Stacking of close-packed layers, with J₁, J₂, J₃, J₅, K and L

An infinite stack of close-packed layers has each layer in position A, B or C, unlike the one below. Let σᵢ = +1 if the step to layer i is A→B, B→C or C→A, and −1 otherwise. The energy is the sum over i of w = −J₁σᵢ₋₁σᵢ − J₂σᵢ₋₂σᵢ − J₃σᵢ₋₃σᵢ − J₅σᵢ₋₅σᵢ − Kσᵢ₋₄σᵢ₋₃σᵢ₋₁σᵢ − Lσᵢ₋₅σᵢ₋₃σᵢ₋₂σᵢ. Bound the least energy per layer, E₀, over all sequences, for (J₁, J₂, J₃, J₅, K, L) = (2, 1, 1, 1, −2, −2), (4, −1, −2, 1, −2, −1) and (−2, −3, −1, 3, −1, −2).

Call a layer h if its two neighbours have the same position, and c otherwise. Then σ changes sign exactly at the h layers, so the letters fix every term. A sequence is a walk v → v′ on 16 states, the last four symbols, and w(x) is the cost of appending x. For any function u, u(v′) − u(v) telescopes, so E₀ ≥ min [w + u(v′) − u(v)] over all steps. Any cycle's mean cost is an upper bound, and the best u reaches the minimum mean cycle.

For (2, 1, 1, 1, −2, −2), no step is cheaper than appending c to chcc, so E₀ ≥ −2 − 1 − 1 + 1 − 2 − 2 = −7. Let fₖ(v) = min [w + fₖ₋₁(v′)], with f₀ = 0, be the least cost of k steps from v.

v | w(c) | w(h) | f₁ | f₂ | f₃ | f₄
cccc | −1 | 1 | −1 | −2 | −3 | −10
ccch | 1 | −1 | −1 | −4 | −11 | −16
cchc | 3 | −3 | −3 | −4 | −7 | −14
cchh | −3 | 3 | −3 | −10 | −15 | −18
chcc | −7 | 7 | −7 | −10 | −11 | −12
chch | −1 | 1 | −1 | −4 | −11 | −14
chhc | −7 | 7 | −7 | −12 | −15 | −16
chhh | −1 | 1 | −1 | −6 | −7 | −12
hccc | −3 | 3 | −3 | −4 | −5 | −8
hcch | 3 | −3 | −3 | −6 | −13 | −18
hchc | −3 | 3 | −3 | −10 | −13 | −14
hchh | 3 | −3 | −3 | −4 | −9 | −12
hhcc | −5 | 5 | −5 | −8 | −9 | −10
hhch | −3 | 3 | −3 | −6 | −13 | −16
hhhc | −1 | 1 | −1 | −6 | −9 | −12
hhhh | −7 | 7 | −7 | −8 | −13 | −16

Cutting the walk into free pieces of k steps gives E₀ ≥ min fₖ/k = −7, −6, −5, −9/2. Karp's algorithm finds the cycle (cccchh) = 18R, which gives E₀ ≤ −3, leaving gaps of 40%, 30%, 20%, 15%. Gaps are relative to the full range of the energy per layer, from the minimum to the maximum mean cycle, 10. Take u = min [fₖ + 3k] over k = 0 to 4. Then no excess Δ = w + u(v′) − u(v) + 3 is negative:

v | u | Δ(c) | Δ(h)
cccc | 0 | 2 | 0
ccch | −4 | 6 | 0
cchc | −2 | 4 | 0
cchh | −6 | 0 | 12
chcc | −4 | 0 | 8
chch | −2 | 0 | 6
chhc | −6 | 0 | 12
chhh | 0 | 2 | 0
hccc | 0 | 0 | 2
hcch | −6 | 10 | 0
hchc | −4 | 0 | 8
hchh | 0 | 0 | 0
hhcc | −2 | 0 | 4
hhch | −4 | 0 | 10
hhhc | 0 | 0 | 0
hhhh | −4 | 0 | 10

Δ vanishes along cchh → chhc → hhcc → hccc → cccc → ccch → cchh, which repeats (cccchh), the polytype 18R with layers ABCABCBCABCACABCAB, so E₀ = (K + L − J₁ − J₂ − J₃ − J₅)/3 = −3. No other cycle ties. A cheapest fault, …(cccchh) ccchh (cccchh)…, pays 2 on hccc → ccch. Now vary J₃ alone. As E₀ is concave, certificates at the crossings and limits (not shown) prove the whole table.

a ground state | E₀ | range
(cch) = 6H | (10 + 3J₃)/3 | J₃ ≤ −25/3
(cchch) = 15R | 3J₃/5 | −25/3 ≤ J₃ ≤ −15/2
(ccchch) = 18R | (J₃ − 6)/3 | −15/2 ≤ J₃ ≤ −3/2
(cccchch) = 7H | (J₃ − 16)/7 | −3/2 ≤ J₃ ≤ −4/5
(cccchh) = 18R | (−8 − J₃)/3 | −4/5 ≤ J₃ ≤ 4
(c) = 3C | −J₃ | J₃ ≥ 4

For (4, −1, −2, 1, −2, −1), no step is cheaper than appending c to chch, so E₀ ≥ −4 − 1 − 2 − 1 − 2 + 1 = −9.

v | w(c) | w(h) | f₁ | f₂ | f₃ | f₄ | f₅
cccc | 1 | −1 | −1 | −6 | −7 | −14 | −19
ccch | −5 | 5 | −5 | −6 | −13 | −18 | −21
cchc | −1 | 1 | −1 | −8 | −13 | −16 | −17
cchh | −3 | 3 | −3 | −12 | −15 | −16 | −21
chcc | −3 | 3 | −3 | −4 | −9 | −10 | −17
chch | −9 | 9 | −9 | −14 | −17 | −18 | −23
chhc | −9 | 9 | −9 | −12 | −13 | −18 | −19
chhh | −3 | 3 | −3 | −8 | −11 | −12 | −17
hccc | 1 | −1 | −1 | −6 | −7 | −14 | −19
hcch | −5 | 5 | −5 | −6 | −13 | −18 | −21
hchc | −5 | 5 | −5 | −8 | −9 | −14 | −15
hchh | 1 | −1 | −1 | −8 | −11 | −12 | −17
hhcc | −3 | 3 | −3 | −4 | −9 | −10 | −17
hhch | −9 | 9 | −9 | −14 | −17 | −18 | −23
hhhc | −5 | 5 | −5 | −8 | −9 | −14 | −15
hhhh | −7 | 7 | −7 | −12 | −15 | −16 | −21

So E₀ ≥ min fₖ/k = −9, −7, −17/3, −9/2, −23/5. Karp's algorithm finds the cycle (ccchch) = 18R, which gives E₀ ≤ −11/3, leaving gaps of 50%, 31%, 19%, 7.8%, 8.8%. Gaps are relative to the full range, 32/3. Take u = min [fₖ + (11/3)k] over k = 0 to 5. Then no excess Δ = w + u(v′) − u(v) + 11/3 is negative:

v | u | Δ(c) | Δ(h)
cccc | −2/3 | 14/3 | 0
ccch | −10/3 | 0 | 22/3
cchc | −2 | 14/3 | 0
cchh | −14/3 | 0 | 32/3
chcc | 0 | 0 | 10/3
chch | −20/3 | 0 | 56/3
chhc | −16/3 | 0 | 34/3
chhh | −2/3 | 0 | 8/3
hccc | −2/3 | 14/3 | 0
hcch | −10/3 | 0 | 22/3
hchc | −4/3 | 0 | 10/3
hchh | −2/3 | 0 | 8/3
hhcc | 0 | 0 | 10/3
hhch | −20/3 | 0 | 56/3
hhhc | −4/3 | 0 | 10/3
hhhh | −14/3 | 0 | 32/3

Δ vanishes along chch → hchc → chcc → hccc → ccch → cchc → chch, which repeats (ccchch), the polytype 18R with layers ABCABACABCACBCABCB, so E₀ = (J₂ + J₃ + K + L − J₁ − J₅)/3 = −11/3. No other cycle ties. A cheapest fault, …(ccchch) ch (ccchch)…, pays 10/3 on hchc → chch. Now vary J₃ alone.

a ground state | E₀ | range
(cch) = 6H | 1 + J₃ | J₃ ≤ −7
(cchch) = 15R | (3J₃ − 9)/5 | −7 ≤ J₃ ≤ −9/2
(ccchch) = 18R | (J₃ − 9)/3 | −9/2 ≤ J₃ ≤ 3/4
(ccchh) = 5H | (−13 − J₃)/5 | 3/4 ≤ J₃ ≤ 2
(c) = 3C | −1 − J₃ | J₃ ≥ 2

For (−2, −3, −1, 3, −1, −2), no step is cheaper than appending h to cchc, so E₀ ≥ −2 − 3 + 1 − 3 − 1 − 2 = −10.

v | w(c) | w(h) | f₁ | f₂ | f₃ | f₄
cccc | 6 | −6 | −6 | −6 | −16 | −20
ccch | 0 | 0 | 0 | −10 | −14 | −14
cchc | 10 | −10 | −10 | −14 | −14 | −20
cchh | −4 | 4 | −4 | −6 | −10 | −14
chcc | 6 | −6 | −6 | −8 | −18 | −22
chch | −4 | 4 | −4 | −4 | −10 | −12
chhc | −2 | 2 | −2 | −6 | −8 | −18
chhh | 4 | −4 | −4 | −10 | −18 | −20
hccc | 8 | −8 | −8 | −8 | −18 | −22
hcch | −2 | 2 | −2 | −12 | −16 | −16
hchc | 0 | 0 | 0 | −6 | −8 | −18
hchh | 6 | −6 | −6 | −10 | −16 | −24
hhcc | 4 | −4 | −4 | −6 | −16 | −20
hhch | −2 | 2 | −2 | −4 | −8 | −14
hhhc | 8 | −8 | −8 | −10 | −12 | −16
hhhh | −6 | 6 | −6 | −14 | −16 | −18

So E₀ ≥ min fₖ/k = −10, −7, −6, −6. Karp's algorithm finds the cycle (cchch) = 15R, which gives E₀ ≤ −22/5, leaving gaps of 54%, 25%, 15%, 15%. Gaps are relative to the full range, 52/5. Take u = min [fₖ + (22/5)k] over k = 0 to 4. Then no excess Δ = w + u(v′) − u(v) + 22/5 is negative:

v | u | Δ(c) | Δ(h)
cccc | −14/5 | 52/5 | 0
ccch | −6/5 | 0 | 28/5
cchc | −28/5 | 76/5 | 0
cchh | 0 | 0 | 18/5
chcc | −24/5 | 52/5 | 0
chch | 0 | 0 | 2
chhc | −2/5 | 0 | 34/5
chhh | −24/5 | 48/5 | 0
hccc | −24/5 | 72/5 | 0
hcch | −16/5 | 0 | 48/5
hchc | −2/5 | 0 | 24/5
hchh | −32/5 | 82/5 | 0
hhcc | −14/5 | 32/5 | 0
hhch | 0 | 2 | 0
hhhc | −18/5 | 66/5 | 0
hhhh | −26/5 | 0 | 52/5

Δ vanishes along chch → hchc → chcc → hcch → cchc → chch, which repeats (cchch), the polytype 15R with layers ABCACBCABACABCB, so E₀ = (3J₂ + 3J₃ − J₁ − 5J₅ − K − L)/5 = −22/5. The only other such cycle, (chhhh) = 15R, shares no state with it, so there is no residual entropy. Now vary J₅ alone.

a ground state | E₀ | range
(chchh) = 10H | J₅ − 1 | J₅ ≤ −2
(chchhh) = 6H | (J₅ − 7)/3 | −2 ≤ J₅ ≤ −4/5
(chchhhh) = 14H | (−19 − J₅)/7 | −4/5 ≤ J₅ ≤ 9/8
(cchchhhhch) = 10H | (−11 − 3J₅)/5 | 9/8 ≤ J₅ ≤ 2
(cchch) = 15R | (−7 − 5J₅)/5 | J₅ ≥ 2